Be³⁺ in a slab of width 3, m = 1: a lower bound from the local energy, built term by term

An electron moves at distance r from a nucleus of charge 4 fixed at the origin. A hard wall confines it to −1.5 ≤ z ≤ 1.5. E is the lowest level with angular momentum 1 about the z axis. In atomic units
  H = −∇²/2 + V, with V = −4/r.
A large variational calculation gives E ≈ −1.88875 (computed). The task is to prove a lower bound without a basis set.

The configurations are |z| ≤ r with −1.5 ≤ z ≤ 1.5. The lowest state is unique and has no nodes beyond those that its symmetry forces, so it is χ times a function of r and z that is even in z, where χ = x + iy. As ∇²χ = 0, ∇²(χf) = χΔf, where Δf = ∇²f + 2∇χ·∇f/χ. Then
  |∇r|² = 1, |∇z|² = 1, ∇r·∇z = z/r, Δr = 4/r, Δz = 0.

The local energy of φ = χ exp(−S) is
  W = Hφ/φ = V + ΔS/2 − |∇S|²/2.
For any state ψ of this form, integration by parts gives ⟨ψ|H − W|ψ⟩ = ∫|∇ψ − ψ∇φ/φ|²/2 ≥ 0, so E ≥ inf W (Barta's inequality). Here S must be finite inside the region. It may have cusps, but no kink across a surface, which would add a delta function to W. W is concave in the coefficients of S, so optimizing them is a convex problem with one constraint for each configuration, and only a few constraints are active. Adding a multiple of f to S changes W at the rate Δf/2 − ∇S·∇f. It can raise the best bound by at most its coefficient times the sum of these rates, weighted by the active constraints' Lagrange multipliers. Limits are for ε → 0⁺. Where W diverges, the constraint is that its leading coefficient is not negative, and the rates are those of that coefficient. The rates use the printed coefficients. Multipliers and optimized values are only computed. The multipliers add up to 1, apart from those where W diverges, and negligible ones are left out. “Proved” means that W ≥ the bound, with its denominators cleared, was verified rigorously for all configurations by Bernstein subdivision. Proved bounds are rounded down, and the gaps and their percentages come from the bounds and E as printed.

Start with S = αr + β ln(2.25 − z²), for which
  W = 2(α − 2)/r − α²/2 − β/(2.25 − z²) + 2αβz²/(r(2.25 − z²)) − 2(β² + β)z²/(2.25 − z²)².
With β = 0 and α = 2, E ≥ −2 is proved, which leaves a gap of 0.11 to the computed E.
W is then constant, so every configuration is active.

Each new term comes from a scan of simple ones, with constants sized from the variational wave function. Every candidate in turn is added, with all the coefficients roughly optimized, and one is picked by how much of the gap it closes, with a penalty for a long Δf. The other candidates shown are sampled afterwards, favouring those that gain, but leaving out any that beat it or nearly tie. Pairs of the candidates shown are tried too, though some may be skipped. A pair is kept only if it looks clearly better than those tried that include the term picked and have no tiny coefficient. The search also tries dropping a term that it added earlier, or changing any constant in it. These tries are reported only when they are adopted.

Round 1. About 30 candidates are tried for a term γf, including these:
  f = ln(3 + r + z) + ln(3 + r − z), Δf = 4/(r(3 + r + z)) − 2/(3 + r + z)² − 2z/(r(3 + r + z)²) + 4/(r(3 + r − z)) − 2/(3 + r − z)² + 2z/(r(3 + r − z)²).
  f = ln(0.5 + r²), Δf = 10/(0.5 + r²) − 4r²/(0.5 + r²)².
  f = z², Δf = 2.
  f = z²/r, Δf = 2/r − 6z²/r³.
  f = r²/(3 + r), Δf = 10/(3 + r) − 8r/(3 + r)² + 2r²/(3 + r)³.
  f = z²/(3 + r)², Δf = 2/(3 + r)² − 16z²/(r(3 + r)³) + 6z²/(3 + r)⁴.
  f = z²/(5 + r²), Δf = 2/(5 + r²) − 18z²/(5 + r²)² + 8r²z²/(5 + r²)³.
With all the coefficients optimized again:
  f | best γ | bound
  ln(3 + r + z) + ln(3 + r − z) | no gain (meaning under about 1% of what is left to gain)
  ln(0.5 + r²) | no gain
  z² | −0.20 | −1.991
  z²/r | −0.067 | −1.991
  r²/(3 + r) | no gain
  z²/(3 + r)² | −1.7 | −1.981
  z²/(5 + r²) | −0.80 | −1.977
Keep z²/(5 + r²), so that S = αr + β ln(2.25 − z²) + γz²/(5 + r²).
With γ = −0.8, β = −0.35 and α = 2.02, E ≥ −1.979 is proved, which leaves a gap of 0.090.
At the optimum, the active constraints are:
  (1) r = 0.93, z = 0 (at 90° to +z): W = −α²/2 + 200α/93 − 4β/9 + 10000γ/58649 − 400/93, multiplier 0.83
  (2) r = 1.1, z = 1.1 (along +z): multiplier 0.17
Constraint (1) lies on z = 0, where
  W = 2(α − 2)/r − α²/2 − 4β/9 + γ/(5 + r²).

Round 2. About 25 candidates are tried for a term δf, including these:
  f = ln(3 + r), Δf = 4/(r(3 + r)) − 1/(3 + r)².
  f = r²/(3 + r).
  f = z²/(0.5 + r²), Δf = 2/(0.5 + r²) − 18z²/(0.5 + r²)² + 8r²z²/(0.5 + r²)³.
  f = z⁴, Δf = 12z².
  f = z⁴/(3 + r)², Δf = 12z²/(3 + r)² − 24z⁴/(r(3 + r)³) + 6z⁴/(3 + r)⁴.
  f = z²/r.
With all the coefficients optimized again:
  f | rates at (1), (2) | weighted sum | best δ | bound
  ln(3 + r) | 0.00084, −0.20 | −0.033 | −0.20 | −1.971
  r²/(3 + r) | 0.20, −0.20 | 0.13 | 0.055 | −1.970
  z²/(0.5 + r²) | 0.73, −2.9 | 0.11 | 0.031 | −1.975
  z⁴ | 0, −6.2 | −1.1 | −0.064 | −1.936
  z⁴/(3 + r)² | 0, −0.48 | −0.082 | −1.2 | −1.922
  z²/r | 1.1, −4.4 | 0.17 | 0.012 | −1.976
Keep z⁴/(3 + r)², so that S = αr + β ln(2.25 − z²) + γz²/(5 + r²) + δz⁴/(3 + r)².
With δ = −1.2, γ = −1.8, β = −0.876 and α = 2.019, E ≥ −1.923 is proved, which leaves a gap of 0.034.

So far, S = 2.019r − 0.876 ln(2.25 − z²) − 1.8z²/(5 + r²) − 1.2z⁴/(3 + r)²
gives E ≥ −1.923. The gap is 31% of the first one.

The search went further. Those steps are left out, as each gained little or was not proved, but they did lead to a better bound. The best one proved is E ≥ −1.92, which leaves a gap of 0.031, and comes from
  S = 2.03r − 0.89 ln(2.25 − z²) − 1.98z²/(5 + r²) − 1.2z⁴/(3 + r)² + 0.03z²/(0.5 + r²).